The dipole moment μ_z of borepin from energy bounds alone

Borepin, C₆H₇B, is the planar ring BH–CH–CH–CH–CH–CH–CH, numbered 1 to 7 in that order. The ring atoms lie on a circle in the yz plane, with z pointing from its centre to B1 and numbers increasing from +z towards +y, and outside bonds are radial. Its bonds, and their symmetric copies, are B1–C2 = 1.53, C2–C3 = 1.38, C3–C4 = 1.42, C4–C5 = 1.38, B–H = 1.19 and C–H = 1.09 Å. Ĥ is the Coulomb Hamiltonian of 6 π electrons (42 more are frozen) in 7 orbitals: π₁² π₂² π₃² of Hartree–Fock (RHF) in cc-pVDZ, and the 4 virtual π combinations closest to the STO-3G space. Its rounded integrals define a finite-basis problem, not the continuum one. Energies are in mEh, with totals counted from E(RHF) = −255.954 Eh. The Fock levels are π₁ −479 (25% each on C4 and C5), π₂ −373 (28% each on C3 and C6), π₃ −315, π₄ 151 (25% each on C2 and C7), π₅ 170 (42% on B1), π₆ 417 (25% each on C4 and C5) and π₇ 442 (41% on B1). Percentages are uncertified weights of orbitals on atoms and, below, of vectors in excitations i → a of the RHF determinant (only the largest are listed).

ψ is the lowest of 254 ¹A₁ states (in C₂v), and A is the dipole moment μ_z, Σqz over all charges q, about the centre of nuclear charge (in D). Operators are projected on these states. Enclose ⟨A⟩ in ψ from the concavity of the lowest energy of Ĥ + λA, using a sharp floor under the second level and these trial states, found anew at each λ in fixed orbitals: Ritz vectors in the Hartree–Fock determinant's Krylov spaces. Bounds are rounded outwards. Widths are taken from the printed bounds; other table entries, intermediate steps and diagnostics use unrounded values.

As exceptions, the worked example's bounds on ⟨A⟩, its δ, each λ* and ratios quoted in the text come from the printed numbers. The Ritz bound U is rounded up, and Temple's L down.

Shell by shell, RHF gives −6.665 (frozen electrons) + 2×2.891 (π₁) − 2×0.254 (π₂) − 2×0.349 (π₃) ≈ −2.09. A's spectrum lies between A₋ = −42.8 and A₊ = 24. With ψ as a trial state, the lowest ¹A₁ level of Ĥ + λ(A + 2.1) obeys E₀(λ) ≤ E₀(0) + λ(⟨A⟩ + 2.1). So ⟨A⟩ is enclosed by a Ritz bound U ≥ E₀(0) and Temple's L = E − σ²/(β − E) ≤ E₀(±λ), where E and σ are a trial state's mean energy and spread. β is the second level (at λ = 0, 46% π₃ → π₅) rounded down, and is proved by an untimed Cholesky factorization after lifting the lowest state. λ is in mEh per D.

Krylov 4 (4 functions) has U = −72.18. At λ = 5, L = −74.035 − 22.516²/(152 + 74.035) ≈ −76.28, so ⟨A⟩ ≥ −2.1 + (−76.28 + 72.18)/5 ≈ −3.0. At λ = −5, L = −75.511 − 31.725²/(151 + 75.511) ≈ −79.96, so ⟨A⟩ ≤ −2.1 + (−72.18 + 79.96)/5 ≈ −0.5.
λ | E | σ | β | L | ⟨A⟩
−20 | −114.65 | 49.4 | 115 | −125.27 | ≤ 0.6
−10 | −83.83 | 37.8 | 143 | −90.12 | ≤ −0.3
−5 | −75.51 | 31.7 | 151 | −79.96 | ≤ −0.5
−2 | −72.90 | 28.1 | 153 | −76.39 | ≤ 0.1
−1 | −72.44 | 26.9 | 154 | −75.64 | ≤ 1.4
0 | −72.19 | 25.8 | 154 | −75.14 | –
1 | −72.14 | 24.8 | 154 | −74.87 | ≥ −4.8
2 | −72.30 | 24.0 | 154 | −74.84 | ≥ −3.5
5 | −74.04 | 22.5 | 152 | −76.28 | ≥ −3.0
10 | −81.17 | 25.3 | 145 | −84.00 | ≥ −3.3
20 | −111.89 | 51.6 | 109 | −123.95 | ≥ −4.7

Summed over excited states, the uncertified curvature −E₀″(0) is χ = 2×1.15²/227 (46% π₃ → π₅) + 2×4.89²/335 (31% π₃ → π₅) + 2×1.08²/366 (38% π₁ → π₅) + 2×3.05²/436 (26% π₃² → π₄²) + … ≈ 0.212. If the uncertainty δ = U − L(0) = 2.96 and χ stayed constant, ±λ would give a width of 2δ/λ + χλ, which is least, 2.2, at λ* = √(5.92/0.212) ≈ 5.3. Of the actual 2.5, rounding aside, about 45% comes from curvature, 44% from the errors of L and the rest from the error of U. Upper bounds E cannot replace L: doing so at λ = ±0.2 would claim [−1.969, −1.927], and miss the true −1.887.

For each trial space, trying round λ in a range set by λ*, the excitation gap and A's spread, and with the width in units of 0.203, the distance from RHF's −2.090 to the uncertified true −1.887:
trial | dimension | ms each | δ | λ* | best λ tried | lower | upper | width
RHF | 1 | <0.1 | 350 | 57 | ±20 | −39 | A₊ | 310
Krylov 2 | 2 | 0.7 | 44 | 20 | 10, −20 | −9 | 5 | 69
Krylov 4 | 4 | 1 | 3.0 | 5.3 | ±5 | −3.0 | −0.5 | 12
Krylov 6 | 6 | 2 | 0.30 | 1.7 | ±2 | −2.23 | −1.49 | 3.6
Krylov 8 | 8 | 2 | 0.034 | 0.57 | ±0.5 | −2.01 | −1.76 | 1.2
Krylov 12 | 12 | 3 | 0.00043 | 0.064 | ±0.05 | −1.901 | −1.872 | 0.14

From Krylov 4 to Krylov 12, δ shrinks 7000-fold and the width 86-fold. The RHF value, −2.0899997, is first excluded by Krylov 8, and Krylov 12 proves that correlation in this space raises ⟨A⟩ by 0.188 to 0.218 D. ⟨A⟩ is negative, as Krylov 4 is the first to prove. Of the uncertified shift, 0.203, changes of occupation (chiefly π₁ −0.044, π₂ −0.072, π₃ −0.093, π₄ +0.101 and π₅ +0.051) supply −0.111. The other 0.314 is off-diagonal, A_pq times the density matrix, with its largest terms from π₃–π₅ (2×3.98×0.0311 ≈ 0.25), π₅–π₇ (2×3.75×0.0243 ≈ 0.18) and π₂–π₄ (2×3.68×(−0.0142) ≈ −0.10).